Stability against breakup of p π⁺ π⁻ μ⁻

Four point charges move in continuous three-dimensional space, with H = Σ pᵢ²/2mᵢ + Σᵢ<ⱼ qᵢqⱼ/rᵢⱼ and ħ = 1. Particles 1 to 4 are p, π⁺, π⁻, μ⁻, with charges +1, +1, −1, −1 and masses 8.88, 1.321, 1.321, 1 in muon masses, so that energies are in muonic hartree. Only Coulomb forces act, and nothing decays. E is the bottom of the spectrum, at zero total momentum. Labels such as 13 name groups of particles. Is there a bound state, and by how much?

All bounds are rounded outwards (lower ones down, upper ones up), with T and the required −V rounded up. Percentages come from the printed numbers and, except the first trial function's, are rounded down.

By the HVZ theorem the continuum starts at the lowest breakup into two fragments. A trial energy proves binding only against lower bounds on those. A fragment with no attraction counts as 0, and a pair with attraction −g/r and ν = 1/mᵢ + 1/mⱼ has −g²/(2ν). Triples are bounded below by a verified local energy (Barta) or by their pairs. Upper bounds come from Gaussians or from their own breakups. Rounded outwards:
13 (p π⁻): g = 1, ν = 1/8.88 + 1/1.321, energy [−0.57497, −0.57496]
14 (p μ⁻): g = 1, ν = 1/8.88 + 1, energy [−0.44940, −0.44939]
23 (π⁺ π⁻): g = 1, ν = 1/1.321 + 1/1.321, energy −0.33025
24 (π⁺ μ⁻): g = 1, ν = 1/1.321 + 1, energy [−0.28458, −0.28457]
123 (p π⁺ π⁻): [−0.57596, −0.57496], not shown to be below its pair 13
124 (p π⁺ μ⁻): [−0.45029, −0.44939], not shown to be below its pair 14
134 (p π⁻ μ⁻): [−0.57663, −0.57496], not shown to be below its pair 13
234 (π⁺ π⁻ μ⁻): [−0.33297, −0.33100], at least 0.22% below its pair 23

The breakups are:
fragments | their charges | energy
13 + 24 | 0, 0 | [−0.85955, −0.85953]
14 + 23 | 0, 0 | [−0.77965, −0.77964]
134 + 2 | −1, +1 | [−0.57663, −0.57496]
123 + 4 | +1, −1 | [−0.57596, −0.57496]
124 + 3 | +1, −1 | [−0.45029, −0.44939]
234 + 1 | −1, +1 | [−0.33297, −0.33100]
12 + 34 | +2, −2 | 0
The lowest is 13 + 24.

A first trial function is exp(−Σ aᵢⱼrᵢⱼ²), with a₁₃ = 0.37, a₁₄ = 0.0015, a₂₃ = 8.3×10⁻⁴, a₂₄ = 0.091 and the rest zero. Its kinetic energy is (3/2)Σaν ≈ (3/2)(0.37 × 0.8696 + 0.0015 × 1.113 + 8.3×10⁻⁴ × 1.514 + 0.091 × 1.757) ≈ 0.727. Each ⟨1/r⟩ is √(8/(πΩ)), where Ω is the pair's resistance in a network of conductances aᵢⱼ: Ω₁₂ = 434.1, Ω₁₃ = 2.699, Ω₁₄ = 430.9, Ω₂₃ = 434.8, Ω₂₄ = 10.92, Ω₃₄ = 431.7. The potential energy is 0.07659 − 0.9713 − 0.07687 − 0.07653 − 0.4829 + 0.07680 ≈ −1.454. The total, about −0.727, is 15% short of −0.85955.

Sums of such Gaussians, with every aᵢⱼ locally optimized as a random search adds terms, under a growing cap on their widths, give in ball arithmetic the upper bounds U. Margins are relative, and rounded down.
Gaussians | U | margin below −0.85955 | seconds
1 | −0.726 | −15.6% | 0.07
3 | −0.830 | −3.44% | 0.2
8 | −0.855 | −0.530% | 0.6
20 | −0.85873 | −0.0954% | 1.5
60 | −0.86677 | 0.839% | 3.1
200 | −0.86759 | 0.935% | 12
With one Gaussian, this search didn't improve on the function above.

U first passes −0.85955 with 60 Gaussians. The system is bound, by at least 0.00804. A separate splitting of H into triples gives E ≥ −0.9813, so the binding energy is at most 0.122.

In the last trial state (⟨1/r⟩ is rounded so as to raise the energy, and ⟨r⟩ is uncertified):
pairs | qᵢqⱼ | ⟨1/r⟩ | ⟨r⟩ | ⟨r⟩ of the pair alone
12 | +1 | 0.31832 | 4.46 | –
13 | −1 | 1.0301 | 1.54 | 1.30
14 | −1 | 0.43962 | 4.16 | 1.67
23 | −1 | 0.36851 | 4.43 | 2.27
24 | −1 | 0.53460 | 2.78 | 2.64
34 | +1 | 0.31943 | 4.58 | –
Its potential energy is thus V ≤ −1.7350, and its kinetic energy is found to be T ≤ 0.65808/m₁ + 0.18467/m₂ + 0.57707/m₃ + 0.21687/m₄. For other masses the same state, best dilated, gives E ≤ −V²/(4T). That proves binding if it's below each breakup whose fragments don't have opposite charges, since a 1/r tail binds any that do. For example:
change | T | E ≤ | those breakups ≥ | verdict
m₁ × 0.8 | 0.88615 | −0.8492 | −0.8416 (13 + 24) | bound
m₁ × 1.25 | 0.85280 | −0.8824 | −0.8749 (13 + 24) | bound
m₂ × 0.8 | 0.90257 | −0.8337 | −0.8319 (13 + 24) | bound
m₂ × 1.25 | 0.83966 | −0.8962 | −0.8864 (13 + 24) | bound
m₃ × 0.8 | 0.97683 | −0.7704 | −0.7568 (13 + 24) | bound
m₃ × 1.25 | 0.78025 | −0.9645 | −0.9808 (13 + 24) | undecided
m₄ × 0.8 | 0.92184 | −0.8163 | −0.8241 (13 + 24) | undecided
m₄ × 1.25 | 0.82425 | −0.9130 | −0.8961 (13 + 24) | bound
At the original masses it's enough that −V ≥ 1.7272 > √(4 × 0.86762 × 0.85955). The repulsions add up to at most 0.6378 and can only raise thresholds, so they could all be 1.2% stronger.

Suppose that only one level of the trial state's symmetry lay below ρ = −0.85955, which isn't proved. With the state's variance of 0.0331 and ρ − U ≥ 0.00804, Temple's inequality would give E ≥ −0.867594 − 0.0331/0.00804 ≥ −4.99, no better than −0.9813. A further calculation, which weights the residual by the inverse kinetic energy (Lehmann and Goerisch), would give −0.8781. Without the hypothesis, this shows only that some level lies between that value and ρ.